A particle in a wavy disc with the harmonics 3 and 6

A hard wall follows (0.8ρ cos t, ρ sin t), with ρ = 1 + 0.15 cos 3t − 0.02 cos 6t. Bound the lowest eigenvalue λ of the continuum −∇² inside.

Bounds, including those on the sums u and v, are rounded outwards (lower ones down, upper ones up). Percentages come from the printed bounds.

The area is 0.80916π, so Faber–Krahn gives λ ≥ 7.147. In polar coordinates, these two sums solve −∇²ψ = k²ψ exactly, for k = 2.73 and 2.88:

u = J₀(2.73r) + 0.11 J₁(2.73r) cos θ − 0.31 J₂(2.73r) cos 2θ + 0.93 J₃(2.73r) cos 3θ − 0.32 J₄(2.73r) cos 4θ − 0.1 J₅(2.73r) cos 5θ − 12 J₆(2.73r) cos 6θ
v = J₀(2.88r) + 0.13 J₁(2.88r) cos θ − 0.26 J₂(2.88r) cos 2θ + 0.9 J₃(2.88r) cos 3θ − 0.29 J₄(2.88r) cos 4θ − 0.08 J₅(2.88r) cos 5θ − 9.1 J₆(2.88r) cos 6θ

Along the part of the wall that symmetry doesn't repeat, with each term rounded to three decimals and left out if that gives zero:

t | r, θ | u on the wall | v on the wall
0° | 0.904, 0.0° | −0.032 + 0.056 − 0.137 + 0.196 − 0.023 − 0.002 − 0.047 = 0.011 | −0.098 + 0.061 − 0.119 + 0.212 − 0.024 − 0.002 − 0.048 = −0.018
15° | 0.901, 18.5° | −0.029 + 0.053 − 0.109 + 0.110 − 0.006 + 0.017 = 0.036 | −0.095 + 0.058 − 0.095 + 0.119 − 0.007 + 0.017 = −0.003
30° | 0.871, 35.8° | 0.013 + 0.047 − 0.042 − 0.054 + 0.016 + 0.002 + 0.032 = 0.014 | −0.053 + 0.052 − 0.037 − 0.059 + 0.017 + 0.002 + 0.032 = −0.046
45° | 0.809, 51.3° | 0.105 + 0.038 + 0.027 − 0.137 + 0.014 − 0.016 = 0.031 | 0.039 + 0.043 + 0.024 − 0.150 + 0.015 − 0.016 = −0.045
60° | 0.792, 65.2° | 0.132 + 0.026 + 0.078 − 0.139 + 0.002 − 0.001 − 0.019 = 0.079 | 0.066 + 0.030 + 0.069 − 0.153 + 0.002 − 0.001 − 0.020 = −0.007
75° | 0.883, 77.9° | −0.003 + 0.012 + 0.122 − 0.110 − 0.014 − 0.001 + 0.012 = 0.018 | −0.070 + 0.013 + 0.107 − 0.120 − 0.015 − 0.001 + 0.013 = −0.073
90° | 1.020, 90.0° | −0.179 + 0.148 − 0.034 + 0.092 = 0.027 | −0.238 + 0.126 − 0.036 + 0.093 = −0.055
105° | 1.093, 102.1° | −0.254 − 0.008 + 0.137 + 0.168 − 0.028 + 0.004 + 0.040 = 0.059 | −0.306 − 0.008 + 0.115 + 0.178 − 0.029 + 0.004 + 0.040 = −0.006
120° | 1.078, 114.8° | −0.240 − 0.017 + 0.097 + 0.268 + 0.006 + 0.003 − 0.105 = 0.012 | −0.293 − 0.016 + 0.082 + 0.284 + 0.007 + 0.003 − 0.106 = −0.039
135° | 1.002, 128.7° | −0.157 − 0.030 + 0.032 + 0.218 + 0.029 − 0.001 − 0.051 = 0.040 | −0.218 − 0.031 + 0.028 + 0.233 + 0.031 − 0.001 − 0.052 = −0.010
150° | 0.871, 144.2° | 0.013 − 0.047 − 0.042 + 0.054 + 0.016 − 0.002 + 0.032 = 0.024 | −0.053 − 0.052 − 0.037 + 0.059 + 0.017 − 0.002 + 0.032 = −0.036
165° | 0.728, 161.5° | 0.230 − 0.060 − 0.087 − 0.067 − 0.003 + 0.005 = 0.018 | 0.168 − 0.070 − 0.078 − 0.074 − 0.003 + 0.005 = −0.052
180° | 0.664, 180.0° | 0.333 − 0.064 − 0.096 − 0.094 − 0.008 − 0.008 = 0.063 | 0.275 − 0.076 − 0.087 − 0.104 − 0.008 − 0.008 = −0.008

A fine grid with a bound on the second derivative proves u ≥ 0.0031 and v ≤ −0.0019 on the whole wall. As v(0) = 1, a nodal domain of v lies inside, so λ ≤ 2.88² = 8.2944. If u were negative somewhere inside, that nodal domain would have the level 2.73², and so by Faber–Krahn an area of at least 0.7759π. For r ≤ 0.2, |Jₘ(x)| ≤ (x/2)ᵐ/m! gives u ≥ J₀(0.546) − 0.045 > 0. The remaining area 0.76916π is too small. So u is positive, and by Barta λ ≥ 2.73² = 7.4529. Linear programs for the coefficients, which must leave a margin for the gaps in the grid, give:

highest order | lower | upper | gap/upper | time
0 | 4.8 | 13.2 | 64% | 0.2 s
1 | 5.1 | 10.4 | 51% | 0.4 s
2 | 5.8 | 10.4 | 44% | 0.4 s
4 | 7.10 | 8.67 | 18% | 0.5 s
7 | 7.53 | 8.24 | 8.6% | 0.7 s
11 | 7.69 | 8.07 | 4.7% | 1.0 s
17 | 7.80 | 7.95 | 1.9% | 1.6 s

The best lower bound, 7.80, beats Faber–Krahn by 9.1%.